Closed-form bounds for a C₁₃H₁₃ radical with one hexagon in the Hubbard model

The molecule is C₁₃H₁₃, with the SMILES [CH2]c1c(C=C)cccc1C=CC=C. Its 13 carbons, numbered in that order, have one π orbital each, and the 13 bonds are 1–2–3–4–5, 6–7–…–13, 2–9 and 3–6. The Hamiltonian is H = −t Σ hᵢⱼ + U Σ nᵢ↑nᵢ↓, where hᵢⱼ = Σσ (c†ᵢσ cⱼσ + h.c.) hops along a bond. Here t = 1 and U = 2, so energies are in units of t.

We bracket E₀, the lowest energy of this finite lattice model with 13 π electrons, from the bond graph and its spectrum. Working figures are rounded, while bounds come from interval arithmetic.

Bounds are rounded outwards (lower ones down, upper ones up), and working figures to the nearest. Gaps and percentages come from the printed bounds, and a percentage after “at least” is rounded down.

The graph is bipartite, with the seven atoms 1, 3, 5, 7, 9, 11 and 13 on one sublattice and six on the other, so by Lieb's theorem the ground state has spin 1/2. Its adjacency matrix A has one zero eigenvalue, and the others are ±x, where y = x² solves y⁶ − 13y⁵ + 62y⁴ − 138y³ + 148y² − 69y + 10 = 0. So x = 2.31026, 1.74635, 1.41421, 1.26771, 0.86691 and 0.50431. Dropping the repulsion gives E₀ ≥ −2Σx ≥ −16.220.

At half filling the repulsion equals Σ(nᵢ − 1)². Shared equally among each atom's bonds, it leaves 13 dimers, whose lowest states are singlets at w/2 − √(w²/4 + 4), with w the mean of 2/degree over the two ends.

degrees | bonds | w | energy ≥
1 and 2 | 2 | 3/2 | −1.3861
1 and 3 | 1 | 4/3 | −1.4416
2 and 2 | 4 | 1 | −1.5616
2 and 3 | 4 | 5/6 | −1.6263
3 and 3 | 2 | 2/3 | −1.6943

These add up to −20.3540, worse than dropping the repulsion. Give each atom all of its repulsion and half of each hop. Its d neighbours act as one orbital with hopping √d/2, so that star's lowest energy is 0.5 − √(0.25 + d). With three of degree 1, seven of degree 2 and three of degree 3, E₀ ≥ −3×0.6181 − 7×1.0000 − 3×1.3028 = −12.7627.

Langer and Mattis's bound splits H − 6.5 by spin, into two copies of Tσ + 0.5Σsᵢ(nᵢσ − ½), where Tσ is one spin's hopping and sᵢ = 2nᵢ,−σ − 1 = ±1 is conserved. With s the diagonal matrix of those signs, each is at least −½tr√(A² + 0.25 − 0.5(As + sA)). Changing sign on one sublattice reverses only the last term, so by concavity it can be dropped:
E₀ ≥ 6.5 − tr√(A² + 0.25) ≈ 6.5 − 2(2.3637 + 1.8165 + 1.5000 + 1.3628 + 1.0008 + 0.7102) − 0.5 = −11.5080, and the certified bound is E₀ ≥ −11.508.

For upper bounds, let the two spins fill the negative levels of −A with opposite staggered potentials ±Δ. At Δ = 0.4, with ω = √(x² + Δ²), each eigenvalue ±x contributes −x²/ω to the hopping energy and Δ/ω to the total staggered moment.

x | eigenvalues | ω | x²/ω | Δ/ω
2.31026 | 2 | 2.3446 | 2.2764 | 0.1706
1.74635 | 2 | 1.7916 | 1.7022 | 0.2233
1.41421 | 2 | 1.4697 | 1.3608 | 0.2722
1.26771 | 2 | 1.3293 | 1.2090 | 0.3009
0.86691 | 2 | 0.9547 | 0.7872 | 0.4190
0.50431 | 2 | 0.6437 | 0.3951 | 0.6214
0.00000 | 1 | 0.4000 | 0.0000 | 1.0000

The hopping energy is −15.4614, and the moment per atom is m = 0.38575. Each atom's double occupancy is (1 − mᵢ²)/4, and uneven moments only lower the total, so this spin-density wave's repulsion is at most 6.5(1 − m²) ≈ 5.5328, and E₀ ≤ −9.928. A self-consistent unrestricted determinant reaches −9.999, with |n↑ − n↓| = 0.67 (1), 0.52 (13), 0.46 (5), 0.36 (10, 11), 0.31 (12), 0.30 (4), 0.28 (6, 8), 0.26 (3, 7) and 0.25 (2, 9) on the atoms in brackets.

A product of singlets puts the six-electron ground state on the hexagon {2, 3, 6, 7, 8, 9} (at most −5.4094) and the two-electron one on 4–5, 10–11 and 12–13 (1 − √5 = −1.2361 each), and leaves one electron on atom 1. The other four bonds average to zero, so E₀ ≤ −9.117.

With the unrestricted determinant, −11.508 ≤ E₀ ≤ −9.999, a gap of 15% of that state's binding energy from separate atoms. A matrix-product state of bond dimension 200 reaches −10.854, so at least 56% of that gap is on the upper side. Redoing the closed-form constructions at other U gives:

U | E₀ ≥ | ≤ spin-density wave | ≤ product of singlets | gap to the best of these
0.5 | −14.807 | −14.604 | −12.571 | 1.4%
1 | −13.563 | −13.002 | −11.285 | 4.3%
4 | −8.640 | −5.988 | −6.153 | 40%
8 | −5.542 | −3.178 | −3.464 | 60%
16 | −3.095 | −1.615 | −1.798 | 72%